Twelve strictly correlated electrons in a dome-shaped dot with a Gaussian core

In the continuous plane, twelve electrons have a density ρ that is the sum of a part ∝ exp(−r²), holding 1.5, and a part ∝ √(1 − r²/16) for r < 4, holding 10.5. Pairs at distance d repel with w = exp(−d/2)/d. V is the least mean repulsion of any plan, a joint distribution of the 12 positions with density ρ.

Bounds on V are rounded outwards (lower ones down, upper ones up), and percentages come from the printed numbers unless stated otherwise.

A first bound uses only ∫r²ρ = 1.5·1 + 10.5·6.4 = 68.7. As Σ_{i<j} d² = 12Σ|r_i|² − |Σr_i|², the mean d² of the 66 pairs is at most (2/11)·68.7 ≈ 12.49, and since w is falling and convex in d², V is at least 66 times w at that d²: V ≥ 3.19.

Upper bounds. The mean number N(r) within r is 1, 2, … at r = 0.677, 1.03, 1.35, 1.66, 1.96, 2.23, 2.50, 2.76, 3.01, 3.27, 3.56. Cut ρ into 2400 thin annuli of equal weight, deal them into 200 equally likely configurations, optimize each one's angles and rotate it at random. Placing electrons at N(r) = t, 1 + t, 2 + t, … for 0 < t < 1 gives V ≤ 7.1230, the zigzag t, 2 − t, 2 + t, 4 − t, 4 + t, … gives 7.0609, and annealing the deal gives 7.0471 (26 s).

Lower bounds. Suppose w ≥ g = u(r) + u(r′) + Σ_{l≤L} K_l(r, r′) cos lθ at all radii and mutual angles θ, where each kernel K_l is positive semidefinite. Summed over all pairs and self-pairs, its term is a sum of squared multipole moments, which average at least those of ρ (zero for l > 0). So V ≥ 11∫ρu + ½∬ρρK₀ − ½Σ∫ρK_l(r, r). A semidefinite program finds g in 20 radial splines, and interval arithmetic checks it everywhere, lowering it slightly where needed. Gaps to the best plan are relative to its repulsion:
L | unknowns | V ≥ | gap | time | g at r = r′ = 2.2
0 | 210 | 3.2276 | 54% | 5 s | 0.0252
1 | 420 | 5.3872 | 24% | 7 s | 0.0663 + 0.0652 cos θ
2 | 630 | 6.3929 | 9.3% | 8 s | 0.1044 + 0.1245 cos θ + 0.0453 cos 2θ
3 | 840 | 6.8216 | 3.2% | 10 s | 0.1328 + 0.1688 cos θ + 0.0789 cos 2θ + 0.0264 cos 3θ
4 | 1050 | 6.9786 | 0.97% | 11 s | 0.1519 + 0.1987 cos θ + 0.1028 cos 2θ + 0.0441 cos 3θ + 0.0132 cos 4θ
6 | 1470 | 7.0286 | 0.26% | 15 s | 0.1660 + 0.2213 cos θ + 0.1211 cos 2θ + 0.0586 cos 3θ + 0.0244 cos 4θ + 0.0079 cos 5θ + 0.0015 cos 6θ
8 | 1890 | 7.0293 | 0.25% | 18 s | 0.1657 + 0.2209 cos θ + 0.1209 cos 2θ + 0.0584 cos 3θ + 0.0241 cos 4θ + 0.0076 cos 5θ + 0.0014 cos 6θ + 0.0001 cos 8θ
Terms of g under 0.00005 in size are left out.

So 7.0293 ≤ V ≤ 7.0471. What follows is uncertified. In the best plan, multipole fluctuations account for 9% of the unrounded gap (l = 1), 11% (l = 2), 4% (l = 3), 3% (l = 4), 3% (l = 5) and 4% (l = 6). The rest is any other l, w − g on the plan's pairs, and discretization.

The bound's derivative approximates the Kantorovich potential v = δV/δρ; a trap −v would balance the repulsion. The last three columns are averages over the best plan, for an electron at r and for the count within r:
r | N(r) | ρ | v − v(3.9) | outward force | distance to nearest neighbour | count's variance
0.29 | 0.20 | 0.75 | 2.17 | 0.36 | 1.3 | 0.16
0.51 | 0.60 | 0.68 | 2.07 | 0.52 | 1.3 | 0.24
0.96 | 1.80 | 0.49 | 1.78 | 0.72 | 1.3 | 0.32
1.4 | 3.16 | 0.36 | 1.46 | 0.71 | 1.4 | 0.13
1.7 | 4.13 | 0.31 | 1.24 | 0.72 | 1.6 | 0.29
2.1 | 5.51 | 0.27 | 0.961 | 0.69 | 1.7 | 0.25
2.4 | 6.62 | 0.25 | 0.756 | 0.69 | 1.7 | 0.30
2.7 | 7.78 | 0.23 | 0.565 | 0.61 | 1.9 | 0.72
3 | 8.96 | 0.21 | 0.394 | 0.53 | 2.0 | 0.39
3.3 | 10.10 | 0.18 | 0.243 | 0.47 | 2.1 | 0.13
3.7 | 11.42 | 0.12 | 0.0739 | 0.38 | 2.2 | 0.36
3.9 | 11.88 | 0.070 | 0 | 0.34 | 2.4 | 0.10

How closely the rounded series for g follow w at r = r′ = 2.2 (rounded and not yet lowered, they can slightly exceed it):
θ | w | L = 1 | L = 2 | L = 4 | L = 8
15° | 1.3066 | 0.1293 | 0.2639 | 0.4706 | 0.5390
30° | 0.4969 | 0.1228 | 0.2349 | 0.3688 | 0.3974
45° | 0.2559 | 0.1124 | 0.1924 | 0.2480 | 0.2512
60° | 0.1513 | 0.0989 | 0.1440 | 0.1492 | 0.1504
75° | 0.0978 | 0.0832 | 0.0974 | 0.0897 | 0.0962
90° | 0.0678 | 0.0663 | 0.0591 | 0.0623 | 0.0676
105° | 0.0500 | 0.0494 | 0.0329 | 0.0492 | 0.0498
120° | 0.0390 | 0.0337 | 0.0195 | 0.0387 | 0.0387
150° | 0.0281 | 0.0098 | 0.0192 | 0.0246 | 0.0279
180° | 0.0252 | 0.0011 | 0.0252 | 0.0251 | 0.0253

Each program's dual is a relaxed pair distribution. In any plan 12 + 2⟨Σ_{i<j} cos lθ⟩ is a mean square, but these distributions need to keep it nonnegative only for l ≤ L:
l | L = 1 | L = 2 | L = 4 | L = 8 | plan
1 | 0.7 | 0.04 | 0.3 | 0.4 | 0.5
2 | −114 | 1.5 | 0.3 | 0.4 | 0.6
3 | 42 | −101 | 2.4 | 1.1 | 1.2
4 | 126 | 51 | 7 | 9 | 9
5 | −34 | 21 | −49 | 3 | 2.2
6 | −84 | 101 | 58 | 1.5 | 3

Some of the plan's configurations, as radii and angles from the outermost, with their repulsion before rounding:
3.4 at 0°, 3.2 at 72°, 3.2 at 288°, 3.0 at 180°, 2.8 at 131°, 2.7 at 229°, 1.8 at 328°, 1.8 at 32°, 1.4 at 97°, 1.4 at 263°, 1.1 at 180°, 0.20 at 1°: repulsion 6.99
3.8 at 0°, 3.3 at 76°, 3.3 at 285°, 2.8 at 180°, 2.5 at 228°, 2.5 at 132°, 2.0 at 31°, 1.9 at 330°, 1.3 at 269°, 1.3 at 92°, 0.93 at 180°, 0.36 at 0°: repulsion 7.03
3.6 at 0°, 3.6 at 82°, 3.0 at 149°, 2.9 at 200°, 2.8 at 297°, 2.3 at 247°, 2.1 at 43°, 1.7 at 108°, 1.6 at 343°, 1.1 at 179°, 0.84 at 272°, 0.46 at 58°: repulsion 7.06
3.8 at 0°, 3.6 at 82°, 2.9 at 291°, 2.8 at 144°, 2.5 at 193°, 2.4 at 241°, 2.2 at 39°, 1.8 at 336°, 1.7 at 101°, 0.95 at 272°, 0.85 at 172°, 0.56 at 33°: repulsion 7.09
3.8 at 0°, 3.5 at 82°, 3.1 at 283°, 2.7 at 138°, 2.4 at 234°, 2.3 at 186°, 2.2 at 36°, 2.1 at 329°, 1.5 at 95°, 1.1 at 271°, 0.71 at 172°, 0.64 at 14°: repulsion 7.09